Which occupied and virtual blocks of T1 and T2 matter: 8 electrons in 6 orbitals of Zn(OH)₃⁻ with its Zn–O2, Zn–O4 and Zn–O6 bonds stretched to 4.40 Å

Zn(OH)₃⁻, trigonal planar at the metal, with its Zn–O2, Zn–O4 and Zn–O6 bonds stretched from 1.83 to 4.40 Å. Bond lengths in Å: O2–H3 0.96. We keep 8 electrons in 6 localized RHF/def2-SVP orbitals, and freeze the other 50. Filled in the mean field: 1 = σ(O2–H3), 2 = σ(Zn–O2), 3 = sp(O2), 4 = p(O2). Empty: 5 = s(Zn) + p(O2) − p(O4) − p(O6), 6 = σ*(O2–H3).

H = Σ h_pq E_pq + ½ Σ (pq|rs)(E_pq E_rs − δ_qr E_ps), where E_pq = a_p†a_q + b_p†b_q, and a and b annihilate up and down electrons. Our bounds are for this finite model, defined by these rounded integrals, with h_pq = h_qp, (pq|rs) = (qp|rs) = (rs|pq) and all others zero. Repulsion integrals under 3 were replaced by their mean field. All energies are in millihartree.
h11 = −4769, h22 = −3370, h33 = −4902, h44 = −4534, h55 = −1773, h66 = −3388, h12 = −7, h13 = −400, h16 = −915, h23 = −15, h25 = 1534, h36 = 12, h56 = −1
(11|11) = 841, (11|22) = 460, (11|33) = 551, (11|44) = 639, (11|55) = 226, (11|66) = 708, (22|22) = 414, (22|33) = 515, (22|44) = 492, (22|55) = 236, (22|66) = 410, (33|33) = 852, (33|44) = 716, (33|55) = 255, (33|66) = 521, (44|44) = 760, (44|55) = 244, (44|66) = 564, (55|55) = 248, (55|66) = 206, (66|66) = 665
(12|12) = 38, (13|13) = 21, (14|14) = 58, (15|15) = 14, (16|16) = 180, (23|23) = 78, (24|24) = 25, (25|25) = 140, (26|26) = 18, (34|34) = 118, (35|35) = 32, (36|36) = 44, (45|45) = 10, (46|46) = 27, (56|56) = 7
(11|13) = 39, (11|16) = 93, (11|25) = −226, (11|36) = 62, (22|12) = 3, (22|13) = 26, (22|16) = 111, (22|23) = 4, (22|25) = −167, (33|13) = −3, (33|16) = 166, (33|25) = −257, (33|36) = −69, (33|56) = 3, (44|13) = 39, (44|16) = 169, (44|25) = −245, (55|13) = 10, (55|16) = 49, (55|25) = −23, (66|13) = 17, (66|16) = 40, (66|25) = −196, (66|36) = 48
(12|15) = −23, (12|23) = 32, (12|26) = 20, (12|35) = −20, (12|56) = −13, (13|16) = 31, (13|25) = −16, (13|36) = 20, (14|34) = 48, (14|46) = 31, (15|23) = −20, (15|26) = −13, (15|35) = 13, (15|56) = 8, (16|25) = −69, (16|36) = −17, (23|26) = 14, (23|35) = −50, (23|56) = −10, (24|45) = −16, (26|35) = −9, (26|56) = −11, (34|46) = 23, (35|56) = 6

We want the energy E of the lowest singlet to within 0.5, using only some blocks of the three-index conditions. A block takes each factor from one class of the mean field's orbitals: occupied (o), {1,2,3,4}; virtual (v), {5,6}. The variational 2-RDM (two-electron reduced density matrix) lower bound, or bootstrap, is a semidefinite program. Its unknowns are the one- and two-body moments (expectation values), and it minimizes ⟨H⟩ under conditions that the true state meets. The moments that it finds, the minimizer, need not be those of any state. They can be taken real, and averaged over spin rotations and the changes of orbitals' signs that leave H unchanged. We start with the sum rules ⟨N⟩ = 8, ⟨E_pq N⟩ = 8⟨E_pq⟩ and ⟨S²⟩ = 0, and with ⟨O†O⟩ ≥ 0 for every O that removes two electrons (the P condition), adds two (Q) or moves one (G). At each step we try further conditions, shortlist them, and from that list keep the cheapest that meets the target, or else the cheapest that gains at least two thirds as much as the best. A new block can be a matrix of its own, or share one with other blocks, which adds the entries between them. If it joins the last matrix that we kept, we count only the rise in cost.

For orbital 1, say, α1 = a1†a1, β1 = b1†b1, α1′ = 1 − α1, n1 = E11, m1 = 2 − n1, q1 = n1 − 1, S1 is its spin, and z1, s1 and d1 project on zero, single and double occupation. A configuration lists the number of electrons in each orbital. The upper bound comes from a truncated configuration-interaction (CI) trial state, here CI in the configurations 222110, 212120, 022112, 122111, 012122, 112121, 121112, 221111, 111122, 220112, 202112 and 211121, at −19616.02. Its main configurations, with their weights rounded down, are 222110 75.5%, 212120 22.8%, 122111 0.56%, 022112 0.55%, 012122 0.18%, 112121 0.12%. We build several such states with the help of full CI, which is affordable here, and pick one with a small error. Full CI also guides the search, by showing how much is left to gain. Numbers are computed in floating point unless they are called proved. Proved bounds are rounded outwards. Unproved energies and gains can be off by 1 in their last digit, as we round them so that they add up. Working uses the printed numbers, an expectation value given without working uses the unrounded moments, and a 0 may be a small number rounded.

Step 1. P, Q and G give −19618.47, which leaves a gap of 2.45. We show a few of the moments, rounded, in units of 10⁻⁴. We mostly pick ones that differ a lot from the trial state's, or that a test below depends on.
moment | meaning | trial state | minimizer
d6 | σ*(O2–H3) doubly occupied | 88 | 105
q4 | excess electrons in p(O2) | 0 | 84
s4 | p(O2) singly occupied | 10000 | 9915
m1n6 | holes in σ(O2–H3) times electrons in σ*(O2–H3) | 385 | 436
m1q4 | holes in σ(O2–H3) times excess electrons in p(O2) | 0 | 99
E41E64 | electrons from σ(O2–H3) to p(O2) and from p(O2) to σ*(O2–H3) | −966 | −1204
E61E52 | electrons from σ(O2–H3) to σ*(O2–H3) and from σ(Zn–O2) to orbital 5 | −314 | −47
Against the trial state, the minimizer changes the terms of H that move no electrons by +1.21. Among the others, it saves most on moving two electrons from σ(O2–H3) and σ(Zn–O2) to orbital 5 and σ*(O2–H3) (−3.64), then a pair from σ(O2–H3) to σ*(O2–H3) (−1.32).

To find the numbered tests, we scan thousands of simple three-index inequalities at the minimizer, and pick a few that it breaks, favouring short ones with a large estimated gain.

Erdahl's T1 condition is ⟨O†O + OO†⟩ ≥ 0 for any sum O of products of three annihilators. The three-body terms cancel.
(1) This tests the amplitude for moving an electron from σ(O2–H3) to σ*(O2–H3) with the T1 operators u = a1b4a6, v = a3b4a6 and w = a1b1a4, writing (u,v) for ⟨u†v + vu†⟩.
(u,u) = ⟨α1β4α6 + α1′β4′α6′⟩ = ⟨α1′ − α1′β4 − α1′α6 + β4α6⟩ = 125 − 75 − 122 + 82 = 10
(v,v) = ⟨α3β4α6 + α3′β4′α6′⟩ = ⟨α3′ − α3′β4 − α3′α6 + β4α6⟩ = 17 − 15 − 13 + 82 = 71
(w,w) = ⟨α1β1α4 + α1′β1′α4′⟩ = ⟨α4 + α1′β1′ − α1′α4 − β1′α4⟩ = 5042 + 89 − 99 − 75 = 4957
(u,v) = ⟨−a3†a1 + a3†a1β4 + a3†a1α6⟩ = −34 + 28 + 32 = 26
(u,w) = ⟨a6†b4†b1a4⟩ = −249
(v,w) = 0
For O = 20u − 6v + w, (O,O) = 400(10) + 36(71) + 4957 − 240(26) + 40(−249) − 12(0) = −4687, which is impossible. The trial state gives 2898.

T2 is like T1, but for products of a creator followed by two annihilators.
(2) This tests the amplitude for moving an electron from σ(O2–H3) to σ*(O2–H3) with the T2 operators u = b6†a1a6, v = b1†a1a3 and w = b4†a4a6.
(u,u) = ⟨α1α6β6′ + α1′α6′β6⟩ = ⟨α6 − α1′α6 + α1′β6 − α6β6⟩ = 134 − 122 + 96 − 105 = 3
(v,v) = ⟨α1β1′α3 + α1′β1α3′⟩ = ⟨β1′ − α1′β1′ + α1′α3′ − β1′α3′⟩ = 125 − 89 + 1 − 8 = 29
(w,w) = ⟨α4β4′α6 + α4′β4α6′⟩ = ⟨β4 − α4β4 + α4α6 − β4α6⟩ = 5042 − 85 + 104 − 82 = 4979
(u,v) = ⟨−a3†b6†b1a6⟩ = 8
(u,w) = ⟨−a4†b6†b4a1⟩ = 249
(v,w) = 0
For O = 20u − 4v − w, (O,O) = 400(3) + 16(29) + 4979 − 160(8) − 40(249) + 8(0) = −4597, which is impossible. The trial state gives 2589.

A condition's cost is its number of Lagrange multipliers: one for an equation or inequality, and r(r + 1)/2 for each spin block with r rows, which makes 2034 for P, Q and G. Its least eigenvalue is that of its matrix at the current minimizer, in the moments' units, with a row for each distinct product of operators. Its gain is the rise in the bound when we add it and solve again.
condition | cost | least eigenvalue | gain
T1 on ooo | 220 | 27 | 0.00
T1 on oov | 606 | −19 | 0.25
T1 on ovv | 146 | −4.4 | 0.01
T1 on vvv | 3 | 28 | 0.00
T2 on o†oo | 2380 | 0.82 | 0.00
T2 on o†ov | 2608 | −16 | 0.24
T2 on o†vv | 146 | 17 | 0.00
T2 on v†oo | 606 | 13 | 0.00
T2 on v†ov | 664 | −16 | 0.28
T2 on v†vv | 39 | 10 | 0.00
We keep T1 on oov, and the gap falls to 2.20.

Step 2.
moment | meaning | trial state | minimizer
q4 | excess electrons in p(O2) | 0 | 65
s4 | p(O2) singly occupied | 10000 | 9935
z1 | σ(O2–H3) empty | 74 | 87
q5n6 | excess electrons in orbital 5 times electrons in σ*(O2–H3) | 55 | −8
E61E52 | electrons from σ(O2–H3) to σ*(O2–H3) and from σ(Zn–O2) to orbital 5 | −314 | −53

(3) This tests the amplitude for moving an electron from σ(O2–H3) to σ*(O2–H3) with the T2 operators u = b1†a1a6, v = b6†a3a6 and w = b4†a1a4.
(u,u) = ⟨α1β1′α6 + α1′β1α6′⟩ = ⟨α1′ − α1′β1′ − α1′α6 + β1′α6⟩ = 120 − 87 − 120 + 94 = 7
(v,v) = ⟨α3α6β6′ + α3′α6′β6⟩ = ⟨α6 − α3′α6 + α3′β6 − α6β6⟩ = 135 − 13 + 11 − 106 = 27
(w,w) = ⟨α1α4β4′ + α1′α4′β4⟩ = ⟨α4 − α1′α4 + α1′β4 − α4β4⟩ = 5033 − 86 + 72 − 65 = 4954
(u,v) = ⟨−a1†b6†b1a3⟩ = 11
(u,w) = ⟨−a6†b4†b1a4⟩ = 218
(v,w) = 0
For O = 20u − 7v − w, (O,O) = 400(7) + 49(27) + 4954 − 280(11) − 40(218) + 14(0) = −2723, which is impossible. The trial state gives 2620.

(4) This tests the amplitude for moving an electron from σ(O2–H3) to σ*(O2–H3) with the T1 operators u = a1b5a6, v = a1a5b6 and w = a5a6b6.
(u,u) = ⟨α1β5α6 + α1′β5′α6′⟩ = ⟨α1′ − α1′β5 − α1′α6 + β5α6⟩ = 120 − 64 − 120 + 69 = 5
(v,v) = ⟨α1α5β6 + α1′α5′β6′⟩ = ⟨α1′ − α1′α5 − α1′β6 + α5β6⟩ = 120 − 55 − 94 + 69 = 40
(w,w) = ⟨α5α6β6 + α5′α6′β6′⟩ = ⟨1 − α5 − α6 − β6 + α5α6 + α5β6 + α6β6⟩ = 10000 − 6121 − 135 − 135 + 62 + 69 + 106 = 3846
(u,v) = ⟨−a5†b6†b5a6⟩ = −8
(u,w) = ⟨−a5†b6†b5a1⟩ = −159
(v,w) = ⟨a6†a1 − a6†a1α5 − a6†a1β6⟩ = 453 − 160 − (−48) = 341
For O = 13u − 6v + w, (O,O) = 169(5) + 36(40) + 3846 − 156(−8) + 26(−159) − 12(341) = −847, which is impossible. The trial state gives 3674.

From here on we list a block on its own only if its least eigenvalue is negative, and among the six lowest for single blocks. We try only a few shared matrices: up to five that add a block to the last matrix that we kept and, from step 3, up to two that pair new blocks of the other type, T1 or T2. Where there are more to choose from, we compare their least eigenvalues, and favour low ones. We solve with 12 conditions, and list 6.
condition | cost | least eigenvalue | gain
T1 on ovv | 146 | −5.9 | 0.03
T2 on o†ov | 2608 | −4.8 | 0.10
T2 on v†ov | 664 | −4.7 | 0.12
T1 on oov and ooo in one matrix | 908 | −10 | 0.20
T1 on oov and ovv in one matrix | 706 | −26 | 0.47
T1 on oov and vvv in one matrix | 67 | −7.4 | 0.06
We keep T1 on oov and ovv in one matrix, and the gap falls to 1.73.

Step 3.
moment | meaning | trial state | minimizer
q4 | excess electrons in p(O2) | 0 | 53
s4 | p(O2) singly occupied | 10000 | 9947
m1q5 | holes in σ(O2–H3) times excess electrons in orbital 5 | 51 | −12
E52 | an electron from σ(Zn–O2) to orbital 5 | −4217 | −4183
E61E52 | electrons from σ(O2–H3) to σ*(O2–H3) and from σ(Zn–O2) to orbital 5 | −314 | −123

(5) This tests the amplitude for moving an electron from σ(Zn–O2) to orbital 5 with the T2 operators u = b1†a5b5, v = b1†a2b5 and w = b1†b2a5.
(u,u) = ⟨β1′α5β5 + β1α5′β5′⟩ = ⟨1 − β1′ − α5 − β5 + β1′α5 + β1′β5 + α5β5⟩ = 15
(v,v) = ⟨β1′α2β5 + β1α2′β5′⟩ = ⟨α2′ − β1′α2′ + β1′β5 − α2′β5⟩ = 43
(w,w) = ⟨β1′β2α5 + β1β2′α5′⟩ = ⟨β2′ − β1′β2′ + β1′α5 − β2′α5⟩ = 52
(u,v) = ⟨−a5†a2 + a5†a2β1′ + a5†a2β5⟩ = −26
(u,w) = ⟨b5†b2 − b5†b2β1′ − b5†b2α5⟩ = 31
(v,w) = ⟨−a2†b5†b2a5⟩ = −7
For O = 2u + v − w, (O,O) = 4(15) + 43 + 52 + 4(−26) − 4(31) − 2(−7) = −59, which is impossible. The trial state gives 28.7.

We solve with 12 conditions, and list 7.
condition | cost | least eigenvalue | gain
T2 on o†ov | 2608 | −2.9 | 0.06
T2 on v†oo | 606 | −1.3 | 0.00
T2 on v†ov | 664 | 0 | 0.00
T1 on oov, ovv and ooo in one matrix | 1244 | −8.2 | 0.54
T1 on oov, ovv and vvv in one matrix | 99 | −23 | 0.24
T2 on o†ov and v†oo in one matrix | 5646 | −15 | 0.25
T2 on o†ov and o†vv in one matrix | 3906 | −14 | 0.16
The last addition has cut the gain of T2 on v†ov from 0.12 to 0.00. We keep T1 on oov, ovv and ooo in one matrix, and the gap falls to 1.19.

Step 4. The unit is now 10⁻⁵.
moment | meaning | trial state | minimizer
q4 | excess electrons in p(O2) | 0 | 436
s4 | p(O2) singly occupied | 100000 | 99563
z2 | σ(Zn–O2) empty | 13 | 110
S2·S5 | spin correlation of σ(Zn–O2) and orbital 5 | 0 | −123
E61E52 | electrons from σ(O2–H3) to σ*(O2–H3) and from σ(Zn–O2) to orbital 5 | −3138 | −2180
Against the trial state, the minimizer changes the terms of H that move no electrons by +1.02. Among the others, it saves most on moving two electrons from σ(O2–H3) and σ(Zn–O2) to orbital 5 and σ*(O2–H3) (−1.31), then a pair from sp(O2) to σ*(O2–H3) (−0.85), then a pair from σ(O2–H3) to σ*(O2–H3) (−0.56).

(6) This tests the amplitude for moving an electron from σ(Zn–O2) to orbital 5 with the T2 operators u = b2†a2a5 and v = b5†a2a5.
(u,u) = ⟨α2β2′α5 + α2′β2α5′⟩ = ⟨α2′ − α2′β2′ − α2′α5 + β2′α5⟩ = 11621 − 110 − 11606 + 11524 = 11429
(v,v) = ⟨α2α5β5′ + α2′α5′β5⟩ = ⟨α5 − α2′α5 + α2′β5 − α5β5⟩ = 61384 − 11606 + 11524 − 22987 = 38315
(u,v) = ⟨b5†b2α2′ − b5†b2α5⟩ = −21 − (−21001) = 20980
For O = 11u − 6v, (O,O) = 121(11429) + 36(38315) − 132(20980) = −7111, which is impossible. The trial state gives 1137.

We solve with 10 conditions, and list 5.
condition | cost | least eigenvalue | gain
T2 on o†oo | 2380 | −2.3 | 0.00
T2 on v†oo | 606 | −32 | 0.00
T1 on oov, ovv, ooo and vvv in one matrix | 139 | −240 | 0.28
T2 on o†ov and o†vv in one matrix | 3906 | −134 | 0.07
T2 on o†ov and v†oo in one matrix | 5646 | −116 | 0.14
We keep T1 on oov, ovv, ooo and vvv in one matrix, and the gap falls to 0.91.

Step 5.
moment | meaning | trial state | minimizer
q4 | excess electrons in p(O2) | 0 | 356
s4 | p(O2) singly occupied | 100000 | 99642
s5 | orbital 5 singly occupied | 76833 | 76694
z2 | σ(Zn–O2) empty | 13 | 87
E61E52 | electrons from σ(O2–H3) to σ*(O2–H3) and from σ(Zn–O2) to orbital 5 | −3138 | −2295

(7) This tests the spins and occupations of σ(O2–H3), p(O2) and orbital 5 with the T2 operators u = b2†a2a4, v = b5†a4a5 and w = b1†a1a4.
(u,u) = ⟨α2β2′α4 + α2′β2α4′⟩ = ⟨α2′ − α2′β2′ − α2′α4 + β2′α4⟩ = 11567 − 87 − 11553 + 94 = 21
(v,v) = ⟨α4α5β5′ + α4′α5′β5⟩ = ⟨β5 + α4α5 − α4β5 − α5β5⟩ = 61368 + 11588 − 49842 − 23021 = 93
(w,w) = ⟨α1β1′α4 + α1′β1α4′⟩ = ⟨α1′ − α1′β1′ − α1′α4 + β1′α4⟩ = 1131 − 755 − 750 + 542 = 168
(u,v) = ⟨a2†b5†b2a5⟩ = 23
(u,w) = ⟨−a1†b2†b1a2⟩ = 32
(v,w) = ⟨a1†b5†b1a5⟩ = −90
For O = 4u − 3v − 2w, (O,O) = 16(21) + 9(93) + 4(168) − 24(23) − 16(32) + 12(−90) = −299, which is impossible. The trial state gives 581.

We solve with 8 conditions, and list 3.
condition | cost | least eigenvalue | gain
T2 on o†oo | 2380 | −0.06 | 0.00
T2 on o†ov and v†ov in one matrix | 5832 | −52 | 0.19
T2 on o†oo and o†ov in one matrix | 9852 | −27 | 0.02
We keep T2 on o†ov and v†ov in one matrix, and the gap falls to 0.72.

Step 6. The unit is now 10⁻⁴.
moment | meaning | trial state | minimizer
q4 | excess electrons in p(O2) | 0 | 30
s4 | p(O2) singly occupied | 10000 | 9970
q4n6 | excess electrons in p(O2) times electrons in σ*(O2–H3) | 0 | 33
E63² | a pair from sp(O2) to σ*(O2–H3) | −263 | −415
E61E52 | electrons from σ(O2–H3) to σ*(O2–H3) and from σ(Zn–O2) to orbital 5 | −314 | −230

We solve with 8 conditions, and list 4.
condition | cost | least eigenvalue | gain
T2 on o†ov, v†ov and o†oo in one matrix | 9676 | −3.1 | 0.20
T2 on o†ov, v†ov and o†vv in one matrix | 1874 | −1.5 | 0.06
T2 on o†ov, v†ov and v†oo in one matrix | 4254 | −5.2 | 0.14
T2 on o†ov, v†ov and v†vv in one matrix | 903 | −2.4 | 0.03
We keep T2 on o†ov, v†ov and v†oo in one matrix, and the gap falls to 0.58.

Step 7. The unit is now 10⁻⁵.
moment | meaning | trial state | minimizer
q4 | excess electrons in p(O2) | 0 | 230
s4 | p(O2) singly occupied | 100000 | 99769
m2q4 | holes in σ(Zn–O2) times excess electrons in p(O2) | 0 | 151
E63² | a pair from sp(O2) to σ*(O2–H3) | −2635 | −3909
E61E52 | electrons from σ(O2–H3) to σ*(O2–H3) and from σ(Zn–O2) to orbital 5 | −3138 | −2328
Against the trial state, the minimizer changes the terms of H that move no electrons by +0.34. Among the others, it saves most on moving two electrons from σ(O2–H3) and σ(Zn–O2) to orbital 5 and σ*(O2–H3) (−1.07), then a pair from sp(O2) to σ*(O2–H3) (−0.56).

We solve with 6 conditions, and list 3.
condition | cost | least eigenvalue | gain
T2 on o†ov, v†ov, v†oo and o†oo in one matrix | 12012 | −31 | 0.15
T2 on o†ov, v†ov, v†oo and o†vv in one matrix | 2434 | −2.6 | 0.01
T2 on o†ov, v†ov, v†oo and v†vv in one matrix | 1183 | −23 | 0.09
We keep T2 on o†ov, v†ov, v†oo and v†vv in one matrix, and the gap falls to 0.49.

T2′ extends T2 by letting each of its two squares add its own single annihilators, on any of the same orbitals, to O.
These seven additions cost 13964, and meet the target. Leaving out each matrix in turn would lose 0.07 and 0.42. For comparison, P, Q and G would leave 0.91 with all of T1 at a cost of 2695, or 0.39 with all of T2′ at a cost of 30201.

For the conditions that we kept, the Lagrange multipliers write H as a constant plus terms with nonnegative expectation values (a sum-of-squares certificate, too long to print). Rounding them and the trial state, checking in exact arithmetic and rounding the result outwards proves −19616.52 ≤ E ≤ −19616.02.
Evaluating the certificate in the trial state shows where the remaining gap is, rounded so as to add up: 0.10 in Q, 0.08 in G, 0.13 in T1 on oov, ovv, ooo and vvv in one matrix and 0.18 in T2 on o†ov, v†ov, v†oo and v†vv in one matrix. The other condition has under 0.01. Full CI gives −19616.41, so 0.39 of the gap is the trial state's own error.